Exact dimer ground states of a spin-½ chain with two dimers per cell

Each cell n ∈ ℤ has spins aₙ, bₙ, cₙ and dₙ of length ½ (ħ = 1), in that order. With Tₙ = aₙ + bₙ and Uₙ = cₙ + dₙ,

H = D + λV, D = Σₙ [0.5 Tₙ² + 0.5 Uₙ²], V = Σₙ [cₙ·Tₙ + aₙ₊₁·Tₙ + aₙ·Uₙ].

Singlets on these dimers have energy 0. Bracket the range −λ₋ ≤ λ ≤ λ₊ in which no state is lower.

Bounds are rounded outwards (lower ones down, upper ones up), but values after ≈ are rounded to the nearest. Percentages come from the printed bounds.

If C is a spin, or a sum of spins, outside a dimer of total spin T, and has length at most ℓ, then −r T²/2 ≤ C·T ≤ ℓ T²/2, with r = 1 for ℓ = ½ and ℓ + 1 otherwise, the triplet being the worst case. H ≥ 0 as long as each dimer's term in D pays for its terms in λV.

For λ > 0, the terms of V, grouped by dimer, obey (cₙ + aₙ₊₁)·Tₙ ≥ −2 Tₙ²/2 and aₙ·Uₙ ≥ −Uₙ²/2, so λ₊ ≥ 1/2. H is also the sum of the translates of

0.3 T₁² + 0.2 T₂² + 0.04 U₁² + 0.46 U₂² + λ[0.12 c₁·T₁ + 0.88 c₂·T₂ + a₂·T₁ + 0.04 a₁·U₁ + 0.96 a₂·U₂],

which on a₁…d₂ first turns negative at |λ| = 0.6886 for total spin 0, 0.6773 for 1, 0.7471 for 2 and 1.0901 for 3 (and no sooner for any other), so λ₊ ≥ 0.677.

Any state with ⟨λV⟩ < 0 wins once |λ| > ⟨D⟩/|⟨V⟩|. Trial states that gained little or nothing are left out. As a product state that repeats every two cells, couple a₁ with c₁ to a singlet, so that ⟨a₁·c₁⟩ = −3/4; likewise c₂ with d₂; couple b₁ + b₂ (spin 1) with a₂ to total spin ½, pointing up, so that, for example, ⟨b₁·a₂⟩ = −1/2, ⟨bᶻ₁⟩ = 1/3 and ⟨aᶻ₂⟩ = −1/6; point d₁ up. Per cell this has ⟨D⟩ = 7/8 and ⟨V⟩ = −1, so λ₊ ≤ 7/8 ≈ 0.8750. The best state of a finite run, with singlets elsewhere, gives λ₊ ≤ 0.8353 on a₁…b₂ (total spin 1), 0.7991 on a₁…d₂ (1), 0.7645 on a₁…b₃ (1) and 0.7578 on a₁…d₃ (1). Matrix-product states of bond dimension χ give λ₊ ≤ 0.9071/1.2472 ≤ 0.7274 (χ = 8) and 0.8201/1.1337 ≤ 0.7234 (χ = 16). The shares printed above for a₁…d₂ are rounded, so its optimized bound below is higher. Sharing each term among its copies in a cluster, equally or optimally, gives these lower bounds on λ₊:

best cluster tried of each length | equal shares | optimized | short of 0.7234 by | time
a₁…a₂ | 0.637 | 0.637 | 12% | 0.01 s
d₁…a₃ | 0.637 | 0.637 | 12% | 0.01 s
a₁…c₂ | 0.5729 | 0.637 | 12% | 0.02 s
a₁…d₂ | 0.599 | 0.679 | 6.1% | 0.03 s
a₁…a₃ | 0.637 | 0.690 | 4.6% | 0.05 s
a₁…b₃ | 0.579 | 0.690 | 4.6% | 0.1 s
a₁…c₃ | 0.626 | 0.690 | 4.6% | 0.5 s
a₁…d₃ | 0.633 | 0.702 | 3.0% | 2 s

So 0.702 ≤ λ₊ ≤ 0.7234. The lower bound comes from the row a₁…d₃, and the upper from the state with χ = 16, by separate certificates that are not printed.

For λ < 0, the terms of −V, grouped by dimer, obey −(cₙ + aₙ₊₁)·Tₙ ≥ −Tₙ²/2 and −aₙ·Uₙ ≥ −(1/2) Uₙ²/2, so λ₋ ≥ 1. H is also the sum of the translates of

0.5 T₁² + 0.5 U₁² + λ[c₁·T₁ + a₂·T₁ + a₁·U₁],

which on a₁…a₂ first turns negative at |λ| = 3.1375 for total spin ½, 1.2182 for 3/2 and 1.3333 for 5/2, so λ₋ ≥ 1.218.

As a product state that repeats every cell, couple b₁ + c₁ (spin 1) with d₁ to total spin ½, pointing up, so that, for example, ⟨b₁·d₁⟩ = −1/2, ⟨bᶻ₁⟩ = 1/3 and ⟨dᶻ₁⟩ = −1/6; point a₁ up. Per cell this has ⟨D⟩ = 7/6 and ⟨V⟩ = 11/12, so λ₋ ≤ 14/11 ≈ 1.2727. Matrix-product states give λ₋ ≤ 1.17234/0.95870 ≤ 1.2229 (χ = 8). Clusters give these lower bounds on λ₋:

best cluster tried of each length | equal shares | optimized | short of 1.2229 by | time
a₁…a₂ | 1.2181 | 1.2181 | 0.39% | 0.01 s
d₁…a₃ | 1.2181 | 1.2181 | 0.39% | 0.01 s
c₁…a₃ | 0.9999 | 1.2181 | 0.39% | 0.02 s
a₁…d₂ | 0.983 | 1.2183 | 0.38% | 0.04 s
a₁…a₃ | 1.2181 | 1.2197 | 0.26% | 0.04 s
d₁…a₄ | 1.2181 | 1.2197 | 0.26% | 0.1 s
a₁…c₃ | 1.100 | 1.2197 | 0.26% | 0.4 s
a₁…d₃ | 1.078 | 1.2199 | 0.25% | 3 s

So 1.2199 ≤ λ₋ ≤ 1.2229. The lower bound comes from the row a₁…d₃, and the upper from the state with χ = 8, by separate certificates that are not printed.